Replacing the long-range repulsion in a C₁₀H₁₀ non-Kekulé diradical with one hexagon by a short-range lower bound

The molecule is C₁₀H₁₀, with the SMILES [CH2]c1ccc(C=C)c([CH2])c1. Its 10 carbons, numbered in that order, have one π orbital each, and the 10 bonds are 1–2–…–7, 8–9, 2–10, 5–8 and 8–10. The Hamiltonian is H = −t Σ hᵢⱼ + U Σ nᵢ↑nᵢ↓ + Σ Vᵢⱼ(nᵢ − 1)(nⱼ − 1), where hᵢⱼ = Σσ (c†ᵢσ cⱼσ + h.c.) hops along a bond. Here t = 2.4 eV and U = 11.26 eV. The geometry is idealized as flat, with bonds of 1.4 Å, regular rings, radial bonds from the rings and 120° angles in the chains; 8–5–6–7 is trans. The last sum has each pair of atoms once. At r Å apart, Vᵢⱼ is Ohno's form U/√(1 + (Ur/14.4)²) rounded to 0.01 eV, which at the shortest distances gives 7.59 eV at 1.40 Å, 5.25 eV at 2.425 Å and 4.68 eV at 2.80 Å.

E₀ is the lowest energy of this finite Pariser–Parr–Pople model with 10 π electrons. How much of the repulsion can a short-range model keep, while staying below it as an operator?

Bounds are rounded outwards (lower ones down, upper ones up), and the uniform repulsion W is rounded down. Errors come from the printed numbers.

Up to one-body terms the repulsion is ½Σᵢⱼ Vᵢⱼnᵢnⱼ, with Vᵢᵢ = U. Some of its rows are:
atom 1: 11.26, 7.59, 5.25, 3.67, 3.28, 2.51, 2.20, 3.67, 2.87, 5.25
atom 2: 7.59, 11.26, 7.59, 5.25, 4.68, 3.28, 2.77, 5.25, 3.67, 7.59
atom 3: 5.25, 7.59, 11.26, 7.59, 5.25, 3.67, 3.28, 4.68, 3.28, 5.25
atom 4: 3.67, 5.25, 7.59, 11.26, 7.59, 5.25, 4.68, 5.25, 3.67, 4.68
atom 5: 3.28, 4.68, 5.25, 7.59, 11.26, 7.59, 5.25, 7.59, 5.25, 5.25
atom 6: 2.51, 3.28, 3.67, 5.25, 7.59, 11.26, 7.59, 5.25, 4.68, 3.67
atom 7: 2.20, 2.77, 3.28, 4.68, 5.25, 7.59, 11.26, 3.67, 3.28, 2.87
atom 8: 3.67, 5.25, 4.68, 5.25, 7.59, 5.25, 3.67, 11.26, 7.59, 7.59

Put xᵢ = nᵢ − 1, so that Σxᵢ = 0; all eigenvalues below are on such neutral vectors. If V − W is positive semidefinite on them, dropping ½x·(V − W)x can only lower the energy. This is Onsager's argument, and it leaves the repulsion W and a one-body potential. The simpler model's ground state, tried in the full H, also gives an upper bound. A uniform on-site W can be as large as V's least eigenvalue, 1.683 eV, whose charge pattern is (0.06, −0.33, 0.28, −0.35, 0.52, −0.25, 0.09, −0.47, 0.14, 0.31). With W = 1.68 eV, the dropped term's mean in H's numerical ground state is spread over V's eigenvectors as follows.

eigenvalue v | ⟨x²⟩ along it | ½(v − 1.68)⟨x²⟩
1.683 | 0.7386 | 0.001
2.289 | 0.5782 | 0.176
2.719 | 0.5641 | 0.293
3.494 | 0.5228 | 0.474
4.967 | 0.3386 | 0.556
5.435 | 0.2801 | 0.526
8.551 | 0.1566 | 0.538
11.553 | 0.1187 | 0.586
16.078 | 0.0821 | 0.591

A small semidefinite program then chooses, for each of three ranges, a W that is positive semidefinite on neutral vectors and makes that mean nearly least, and V − W ⪰ 0 is checked exactly after rounding. The table has each entry where some W isn't 0.

atom or pair | V | W on-site | W up to one bond | W up to two bonds
1 | 11.26 | 5.05 | 4.76 | 8.78
2 | 11.26 | 0.75 | 3.93 | 6.52
3 | 11.26 | 3.03 | 5.20 | 6.74
4 | 11.26 | 1.06 | 4.33 | 4.72
5 | 11.26 | 1.84 | 4.00 | 5.81
6 | 11.26 | 0.33 | 4.41 | 5.58
7 | 11.26 | 5.73 | 6.42 | 6.82
8 | 11.26 | 0.47 | 3.78 | 5.41
9 | 11.26 | 5.57 | 5.77 | 5.53
10 | 11.26 | 3.34 | 4.37 | 6.84
1–2 | 7.59 | 0 | 1.16 | 4.29
2–3 | 7.59 | 0 | 1.38 | 3.12
2–10 | 7.59 | 0 | 1.36 | 3.13
3–4 | 7.59 | 0 | 1.82 | 2.23
4–5 | 7.59 | 0 | 0.99 | 1.88
5–6 | 7.59 | 0 | 1.35 | 2.76
5–8 | 7.59 | 0 | 1.24 | 2.27
6–7 | 7.59 | 0 | 2.07 | 2.82
8–9 | 7.59 | 0 | 1.56 | 2.31
8–10 | 7.59 | 0 | 1.21 | 2.52
1–3 | 5.25 | 0 | 0 | 2.23
1–10 | 5.25 | 0 | 0 | 2.14
2–4 | 5.25 | 0 | 0 | 0.23
2–8 | 5.25 | 0 | 0 | 0.29
3–5 | 5.25 | 0 | 0 | 0.44
3–10 | 5.25 | 0 | 0 | 1.07
4–6 | 5.25 | 0 | 0 | 0.40
4–8 | 5.25 | 0 | 0 | 0.08
5–7 | 5.25 | 0 | 0 | 1.13
5–9 | 5.25 | 0 | 0 | 0.91
5–10 | 5.25 | 0 | 0 | 0.61
6–8 | 5.25 | 0 | 0 | 0.58
9–10 | 5.25 | 0 | 0 | 1.04

Each interacting model's energy is certified by Barta's inequality in Lieb's cone of spin-reflection-positive states, in about 0.5 s. The best determinant found, with Sᶻ = 1, gives −19.534 eV, which is 1.052 eV above the last row's upper bound. Errors are measured from that bound, as shares of this correlation energy.

W | largest eigenvalue of V − W | dropped term's mean in H's state | Σ⟨nᵢ↑nᵢ↓⟩ in the simpler model | E₀ ≥ | E₀ ≤ | lower bound's error
none (Hartree) | 16.08 | 6.581 | degenerate | −28.670 | – | 768%
uniform on-site | 14.40 | 3.741 | 2.05 | −25.019 | −19.690 | 421%
on-site | 13.54 | 2.652 | 1.88 | −23.688 | −20.005 | 295%
up to one bond | 9.18 | 1.184 | 1.79 | −21.878 | −20.458 | 123%
up to two bonds | 3.87 | 0.548 | 1.74 | −21.168 | −20.548 | 55%
all of V | 0.00 | 0.000 | 1.69 | −20.587 | −20.586 | –

Cutting V off in the fluctuations x, while keeping the one-body potential, isn't safe. Taking U alone or U and the bonds' Vᵢⱼ as W leaves least eigenvalues of −9.58 and −10.78 eV in V − W, and gives energies of about −11.890 and −24.657 eV, the first of which is above E₀.